Bounding an observable with 2-RDM conditions: one C–H σ bond and one C–O σ bond of 1,2-dioxetane with its C1–O4 bond stretched to 2.20 Å

1,2-dioxetane (C₂H₄O₂, SMILES C1COO1, with its heavy atoms numbered from the left), with its C1–O4 bond stretched from 1.44 to 2.20 Å. Bond lengths in Å: C1–H5 1.08. We keep 4 electrons in 4 localized RHF/6-31G* orbitals, and freeze the other 28. Filled in the mean field: 1 = σ(C1–O4), 2 = σ(C1–H5). Empty: 3 = σ*(C1–O4), 4 = σ*(C1–H5).

H = Σ h_pq E_pq + ½ Σ (pq|rs)(E_pq E_rs − δ_qr E_ps), where E_pq = a_p†a_q + b_p†b_q, and a and b annihilate up and down electrons. Our bounds are for this finite model, defined by these rounded integrals, with h_pq = h_qp, (pq|rs) = (qp|rs) = (rs|pq) and all others zero. All energies are in millihartree.
h11 = −1664, h22 = −2076, h33 = −1517, h44 = −1123, h12 = −43, h13 = −44, h14 = −12, h23 = −53, h24 = −76, h34 = −22
(11|11) = 634, (11|22) = 286, (11|33) = 419, (11|44) = 275, (22|22) = 721, (22|33) = 463, (22|44) = 651, (33|33) = 538, (33|44) = 442, (44|44) = 648
(12|12) = 8, (13|13) = 131, (14|14) = 4, (23|23) = 37, (24|24) = 157, (34|34) = 24
(11|12) = 12, (11|13) = −139, (11|14) = 1, (11|23) = 25, (11|24) = 34, (11|34) = 14, (22|12) = −2, (22|13) = 100, (22|14) = 6, (22|23) = 5, (22|24) = 13, (22|34) = 3, (33|12) = 6, (33|13) = 57, (33|14) = 3, (33|23) = 11, (33|24) = 103, (33|34) = 6, (44|12) = −2, (44|13) = 93, (44|14) = 6, (44|23) = 3, (44|24) = −20, (44|34) = 2
(12|13) = 1, (12|14) = 4, (12|23) = 16, (12|24) = 2, (12|34) = 11, (13|14) = 3, (13|23) = −2, (13|24) = 34, (13|34) = −1, (14|23) = 10, (14|24) = −3, (14|34) = 9, (23|24) = 1, (23|34) = 27, (24|34) = −1

We want two-sided bounds on A = m1m2, a charge correlation of σ(C1–O4) and σ(C1–H5), in the lowest singlet. Which conditions matter for it? The variational 2-RDM (two-electron reduced density matrix) lower bound, or bootstrap, is a semidefinite program. Its unknowns are the one- and two-body moments (expectation values), and it minimizes ⟨H⟩ under conditions that the true state meets. The moments that it finds, the minimizer, need not be those of any state. They can be taken real, and averaged over spin rotations. We start with the sum rules ⟨N⟩ = 4, ⟨E_pq N⟩ = 4⟨E_pq⟩ and ⟨S²⟩ = 0, and with ⟨O†O⟩ ≥ 0 for every O that removes two electrons (the P condition), adds two (Q) or moves one (G). To bound A, we minimize ⟨A⟩ or ⟨−A⟩ instead, with the ceiling ⟨H⟩ ≤ −5039.75, which is just above the energy of the trial state. At each step we try further conditions, going on to larger ones, up to a limit, if none gains much. We shortlist them by their results, and from that list keep the cheapest that narrows the range at least two thirds as much as the best. Tables also give the gain in the energy bound.

For orbital 1, say, α1 = a1†a1, β1 = b1†b1, α1′ = 1 − α1, n1 = E11, m1 = 2 − n1, S1 is its spin, and z1, s1 and d1 project on zero, single and double occupation. A configuration lists the number of electrons in each orbital. We compare with a trial state, here the lowest singlet eigenvector, at −5039.754. Its main configurations, with their weights rounded down, are 2200 93.5%, 0220 3.5%, 1210 1.7%, 2002 0.68%, 1111 0.23%, 2020 0.05%. Numbers are computed in floating point unless they are called proved. Proved bounds are rounded outwards. Unproved energies and gains can be off by 1 in their last digit, as we round them so that they add up. Working uses the printed numbers, an expectation value given without working uses the unrounded moments, and a 0 may be a small number rounded.

The trial state has ⟨A⟩ = 0.0048. Adding λA to H, made Hermitian, would change its energy by λ⟨A⟩ − ½χλ² to second order, with χ = 0.0117 per hartree. So actual states with a small extra energy g can shift ⟨A⟩ by about √(2χg). P, Q and G bound the energy by −5041.612, which is g = 1.862 below the ceiling, and that suggests a range of ±0.0066. Diagonalizing H + λA for all λ shows that actual singlet states within that g shift it by −0.0043 and +0.0091 at most.

Step 1. The range is 0.0020 to 0.0393, a width of 0.0373. We always look at the end that is further from the trial state's value. Here that is the upper end, the minimizer of ⟨−A⟩. We show a few of the moments, rounded, in units of 10⁻⁴. We mostly pick ones that differ a lot from the trial state's, or that A or a test below depends on.
moment | meaning | trial state | minimizer
z2 | σ(C1–H5) empty | 79 | 110
m1m2 | holes in σ(C1–O4) times holes in σ(C1–H5) | 48 | 393
m1n4 | holes in σ(C1–O4) times electrons in σ*(C1–H5) | 45 | 386
n3n4 | electrons in σ*(C1–O4) times electrons in σ*(C1–H5) | 45 | 390
S2·S3 | spin correlation of σ(C1–H5) and σ*(C1–O4) | 5 | 16
E31² | a pair from σ(C1–O4) to σ*(C1–O4) | −3681 | −3789
E42² | a pair from σ(C1–H5) to σ*(C1–H5) | −1699 | −1998
Against the trial state, the minimizer changes the terms of H that move no electrons by +8.20. Among the others, it saves most on moving a pair from σ(C1–H5) to σ*(C1–H5) (−4.70), then a pair from σ(C1–O4) to σ*(C1–O4) (−1.42).
With K = n3 + n4 electrons excited, ⟨K(K − 1)⟩/⟨K⟩ would be 1 for double excitations alone. It is 0.88 in the trial state and 1.44 in the minimizer, whose excitations come in larger bunches.

To find the numbered tests, we scan thousands of simple inequalities at the minimizer, and pick a few that it breaks, favouring short ones with a large estimated gain. For contrast, we sometimes add one that it meets.

Erdahl's T1 condition is ⟨O†O + OO†⟩ ≥ 0 for any sum O of products of three annihilators. The three-body terms cancel.
(1) This tests the amplitude for moving a pair from σ(C1–O4) to σ*(C1–O4) with the T1 operators u = a1b1a4 and v = a3b3a4, writing (u,v) for ⟨u†v + vu†⟩.
(u,u) = ⟨α1β1α4 + α1′β1′α4′⟩ = ⟨α4 + α1′β1′ − α1′α4 − β1′α4⟩ = 121 + 388 − 92 − 101 = 316
(v,v) = ⟨α3β3α4 + α3′β3′α4′⟩ = ⟨1 − α3 − β3 − α4 + α3β3 + α3α4 + β3α4⟩ = 10000 − 499 − 499 − 121 + 398 + 92 + 103 = 9474
(u,v) = ⟨a3†b3†b1a1⟩ = −1895
For O = 5u + v, (O,O) = 25(316) + 9474 + 10(−1895) = −1576, which is impossible. The trial state gives 1637.

(2) The spin of σ*(C1–O4) can couple to σ(C1–H5) only while that holds one electron, and S2·S3 is −¾ in a singlet and ¼ in a triplet. So S2·S3 ≤ ¼ s2.
⟨¼ s2 − S2·S3⟩ = ¼(33) − 16 = −7.75, which is impossible. The trial state gives 2.9.

T2 is like T1, but for products of a creator followed by two annihilators.
(3) This tests the amplitude for moving a pair from σ(C1–O4) to σ*(C1–O4) with the T2 operators u = b3†a1a4, v = b4†a1a3 and w = b1†a3a4.
(u,u) = ⟨α1β3′α4 + α1′β3α4′⟩ = ⟨α4 + α1′β3 − α1′α4 − β3α4⟩ = 121 + 392 − 92 − 103 = 318
(v,v) = ⟨α1α3β4′ + α1′α3′β4⟩ = ⟨α3 − α1′α3 + α1′β4 − α3β4⟩ = 499 − 492 + 101 − 103 = 5
(w,w) = ⟨β1′α3α4 + β1α3′α4′⟩ = ⟨1 − β1′ − α3 − α4 + β1′α3 + β1′α4 + α3α4⟩ = 10000 − 492 − 499 − 121 + 392 + 101 + 92 = 9473
(u,v) = ⟨−a4†b4†b3a3⟩ = 2
(u,w) = ⟨−a3†b3†b1a1⟩ = 1895
(v,w) = ⟨a4†b4†b1a1⟩ = 152
For O = 5u + 2v − w, (O,O) = 25(318) + 4(5) + 9473 + 20(2) − 10(1895) − 4(152) = −2075, which is impossible. The trial state gives 1313.

Three sets in braces give the orbitals for each of O's three factors. We can ask that a few orbitals have a positive reduced density matrix, with only the electron numbers and spins that the other orbitals can complete. Its higher moments are new unknowns, shared with any other condition on those orbitals. The Brillouin conditions are ⟨[H, E_pq]⟩ = 0, which holds in any eigenstate.
A condition's cost is its number of Lagrange multipliers: one for an equation or inequality, and r(r + 1)/2 for each spin block with r rows, which makes 424 for P, Q and G.
To search for good orbitals for a type of condition, we estimate the gains of many choices for the end that we look at, solve with up to three of the most promising, and list the best for that end. Other candidates may just take the orbitals of a numbered test. In all we solve with 9 conditions, and list 7.
condition | cost | energy gain | least ⟨A⟩ | greatest ⟨A⟩ | width
(3) alone | 1 | 0.000 | 0.0020 | 0.0323 | 0.0303
(2) alone | 1 | 0.075 | 0.0020 | 0.0380 | 0.0360
(1) alone | 1 | 0.000 | 0.0020 | 0.0330 | 0.0310
Brillouin conditions | 6 | 0.000 | 0.0021 | 0.0393 | 0.0372
density matrix of {2,3} | 15 | 0.135 | 0.0020 | 0.0375 | 0.0355
T1 on {3}{2,3}{2,4} | 16 | 0.146 | 0.0020 | 0.0366 | 0.0346
(3) for every choice of orbitals | 24 | 0.000 | 0.0020 | 0.0323 | 0.0303
The Brillouin conditions close 0% of the energy gap, and under 1% of the range. We keep (3) alone.

Step 2. We look at the upper end, the minimizer of ⟨−A⟩.
moment | meaning | trial state | minimizer
d3 | σ*(C1–O4) doubly occupied | 371 | 427
d4 | σ*(C1–H5) doubly occupied | 73 | 120
m1m2 | holes in σ(C1–O4) times holes in σ(C1–H5) | 48 | 323
m1n4 | holes in σ(C1–O4) times electrons in σ*(C1–H5) | 45 | 297
E42² | a pair from σ(C1–H5) to σ*(C1–H5) | −1699 | −2030
⟨K(K − 1)⟩/⟨K⟩ is 1.27, against 0.88 in the trial state.

(4) This tests the amplitude for moving two electrons from σ(C1–H5) and σ*(C1–O4) to σ(C1–O4) and σ*(C1–H5) with the T2 operators u = b3†a1a3 and v = b4†a2a3.
(u,u) = ⟨α1α3β3′ + α1′α3′β3⟩ = ⟨α3 − α1′α3 + α1′β3 − α3β3⟩ = 530 − 520 + 412 − 427 = −5, which is already impossible
(v,v) = ⟨α2α3β4′ + α2′α3′β4⟩ = ⟨α3 − α2′α3 + α2′β4 − α3β4⟩ = 530 − 79 + 117 − 77 = 491
(u,v) = ⟨−a1†b4†b3a2⟩ = 62
For O = 10u − v, (O,O) = 100(−5) + 491 − 20(62) = −1249, which is impossible. The trial state gives 192.

(5) Let T = S1 + S3 + S4, the spin of σ(C1–O4), σ*(C1–O4) and σ*(C1–H5), and X = s1 − s3 − s4. If just 1 is singly occupied, X = 1 and a spin is left over, so T² ≥ ¾. Otherwise X ≤ 0. So T² ≥ ¾X.
⟨T² − ¾X⟩ = ⟨(3/2) s3 + (3/2) s4 + 2 S1·S3 + 2 S1·S4 + 2 S3·S4⟩ = (3/2)(207) + (3/2)(20) + 2(−162) + 2(16) + 2(−12) = 24.5, so it holds. The trial state gives 45.

(6) The spin of σ*(C1–H5) can't pair fully with σ(C1–H5) and σ*(C1–O4) at once. They have spin j ≤ 1, and its product with a spin ½ is at least −(j + 1)/2. So S4·(S2 + S3) ≥ −s4.
⟨s4 + S2·S4 + S3·S4⟩ = 20 + (−19) + (−12) = −11, which is impossible. The trial state gives 1.6.

Doublet or quartet limits O to that spin.
We solve with 9 conditions, and list 6.
condition | cost | energy gain | least ⟨A⟩ | greatest ⟨A⟩ | width
(4) alone | 1 | 0.271 | 0.0020 | 0.0295 | 0.0275
(6) alone | 1 | 0.006 | 0.0020 | 0.0316 | 0.0296
(4) with any coefficients | 3 | 0.303 | 0.0020 | 0.0293 | 0.0273
Brillouin conditions | 6 | 0.000 | 0.0021 | 0.0322 | 0.0301
doublet T2 on {1,2}†{2}{2,4} | 21 | 0.020 | 0.0020 | 0.0307 | 0.0287
quartet T2 on {1,2,3,4}†{1,4}{2,4} | 78 | 1.281 | 0.0023 | 0.0193 | 0.0170
We keep quartet T2 on {1,2,3,4}†{1,4}{2,4}.

Step 3. We look at the upper end, the minimizer of ⟨−A⟩.
moment | meaning | trial state | minimizer
m1m2 | holes in σ(C1–O4) times holes in σ(C1–H5) | 48 | 193
m2n3 | holes in σ(C1–H5) times electrons in σ*(C1–O4) | 75 | 226
m2n4 | holes in σ(C1–H5) times electrons in σ*(C1–H5) | 321 | 393
n3n4 | electrons in σ*(C1–O4) times electrons in σ*(C1–H5) | 45 | 195
E42² | a pair from σ(C1–H5) to σ*(C1–H5) | −1699 | −1840
⟨K(K − 1)⟩/⟨K⟩ is 1.11, against 0.88 in the trial state.

(7) X = m2 − n4, or 2 less the electrons in σ(C1–H5) and σ*(C1–H5), takes integer values, so X² ≥ X.
⟨X⟩ = ⟨m2 − n4⟩ = 24
⟨X²⟩ = ⟨m2 + n4 + 2 z2 + 2 d4 − 2 m2n4⟩ = 20
⟨½X(X − 1)⟩ = ½(20) − ½(24) = −2, which is impossible. The trial state gives 6.2.

(8) This tests the amplitude for moving a pair from σ(C1–O4) to σ*(C1–O4) with the T1 operators u = a2a4b4, v = a2a3b3 and w = a1b1a2.
(u,u) = ⟨α2α4β4 + α2′α4′β4′⟩ = ⟨α2′ − α2′α4 − α2′β4 + α4β4⟩ = 116 − 103 − 94 + 86 = 5
(v,v) = ⟨α2α3β3 + α2′α3′β3′⟩ = ⟨α2′ − α2′α3 − α2′β3 + α3β3⟩ = 116 − 55 − 58 + 387 = 390
(w,w) = ⟨α1β1α2 + α1′β1′α2′⟩ = ⟨1 − α1′ − β1′ − α2′ + α1′β1′ + α1′α2′ + β1′α2′⟩ = 10000 − 484 − 484 − 116 + 378 + 42 + 54 = 9390
(u,v) = ⟨a4†b4†b3a3⟩ = 22
(u,w) = ⟨a4†b4†b1a1⟩ = 6
(v,w) = ⟨a3†b3†b1a1⟩ = −1869
For O = 7u − 5v − w, (O,O) = 49(5) + 25(390) + 9390 − 70(22) − 14(6) + 10(−1869) = −929, which is impossible. The trial state gives 668.

Braces limit O to some orbitals.
We solve with 13 conditions, and list 7.
condition | cost | energy gain | least ⟨A⟩ | greatest ⟨A⟩ | width
(8) alone | 1 | 0.006 | 0.0023 | 0.0157 | 0.0134
Brillouin conditions | 6 | 0.004 | 0.0023 | 0.0192 | 0.0169
density matrix of {2,4} | 15 | 0.001 | 0.0023 | 0.0191 | 0.0168
density matrix of {1,3} | 15 | 0.001 | 0.0023 | 0.0191 | 0.0168
T2 on {1,2} | 39 | 0.000 | 0.0023 | 0.0193 | 0.0170
T1 on {2}{1,3,4}{1,3,4} | 51 | 0.214 | 0.0023 | 0.0128 | 0.0105
T2 on {2,3}†{2,4}{3,4} | 126 | 0.227 | 0.0023 | 0.0176 | 0.0153
We keep T1 on {2}{1,3,4}{1,3,4}.

Step 4. We look at the upper end, the minimizer of ⟨−A⟩.
moment | meaning | trial state | minimizer
m1m2 | holes in σ(C1–O4) times holes in σ(C1–H5) | 48 | 128
m1n3 | holes in σ(C1–O4) times electrons in σ*(C1–O4) | 1653 | 1719
m2n3 | holes in σ(C1–H5) times electrons in σ*(C1–O4) | 75 | 160
E42 | an electron from σ(C1–H5) to σ*(C1–H5) | −276 | −292
E31E42 | electrons from σ(C1–O4) to σ*(C1–O4) and from σ(C1–H5) to σ*(C1–H5) | −735 | −812

(9) This tests the amplitude for moving an electron from σ(C1–O4) to σ*(C1–O4) with the T2 operators u = b2†a1a3, v = b1†a1a2 and w = b3†a1a2.
(u,u) = ⟨α1β2′α3 + α1′β2α3′⟩ = ⟨α1′ − α1′β2′ − α1′α3 + β2′α3⟩ = 479 − 39 − 479 + 40 = 1
(v,v) = ⟨α1β1′α2 + α1′β1α2′⟩ = ⟨β1′ − α1′β1′ + α1′α2′ − β1′α2′⟩ = 479 − 371 + 25 − 39 = 94
(w,w) = ⟨α1α2β3′ + α1′α2′β3⟩ = ⟨1 − α1′ − α2′ − β3 + α1′α2′ + α1′β3 + α2′β3⟩ = 10000 − 479 − 108 − 494 + 25 + 381 + 40 = 9365
(u,v) = ⟨−a3†b1†b2a2⟩ = −19
(u,w) = ⟨−a3†b3†b2a2⟩ = 239
(v,w) = ⟨−b3†b1 + b3†b1α1′ + b3†b1α2′⟩ = −734 + (−188) + 0 = −922
For O = 12u − 7v − w, (O,O) = 144(1) + 49(94) + 9365 − 168(−19) − 24(239) + 14(−922) = −1337, which is impossible. The trial state gives 160.

We solve with 8 conditions, and list 5.
condition | cost | energy gain | least ⟨A⟩ | greatest ⟨A⟩ | width
(9) alone | 1 | 0.040 | 0.0024 | 0.0117 | 0.0093
Brillouin conditions | 6 | 0.003 | 0.0024 | 0.0127 | 0.0103
(9) for every choice of orbitals | 24 | 0.040 | 0.0024 | 0.0117 | 0.0093
density matrix of {1,2,3} | 78 | 0.200 | 0.0027 | 0.0076 | 0.0049
T2 on {1,2,3}†{4}{2,3,4} | 141 | 0.142 | 0.0025 | 0.0107 | 0.0082
We keep the density matrix of {1,2,3}.

T2′ extends T2 by letting each of its two squares add its own single annihilators, on any of the same orbitals, to O.
For comparison, we add whole conditions to P, Q and G in place of ours.
condition | cost | energy gap | width | width with the Brillouin conditions too
all of T1 | 220 | 0.077 | 0.0035 | 0.0034
all of T2′ | 2928 | 0.000 | 0.0006 | 0.0006

For the conditions that we kept, the Lagrange multipliers write A and −A as constants plus terms with nonnegative expectation values (sum-of-squares certificates, too long to print). Rounding them and the trial state, checking in exact arithmetic and rounding the result outwards proves 0.0027 ≤ ⟨A⟩ ≤ 0.0076.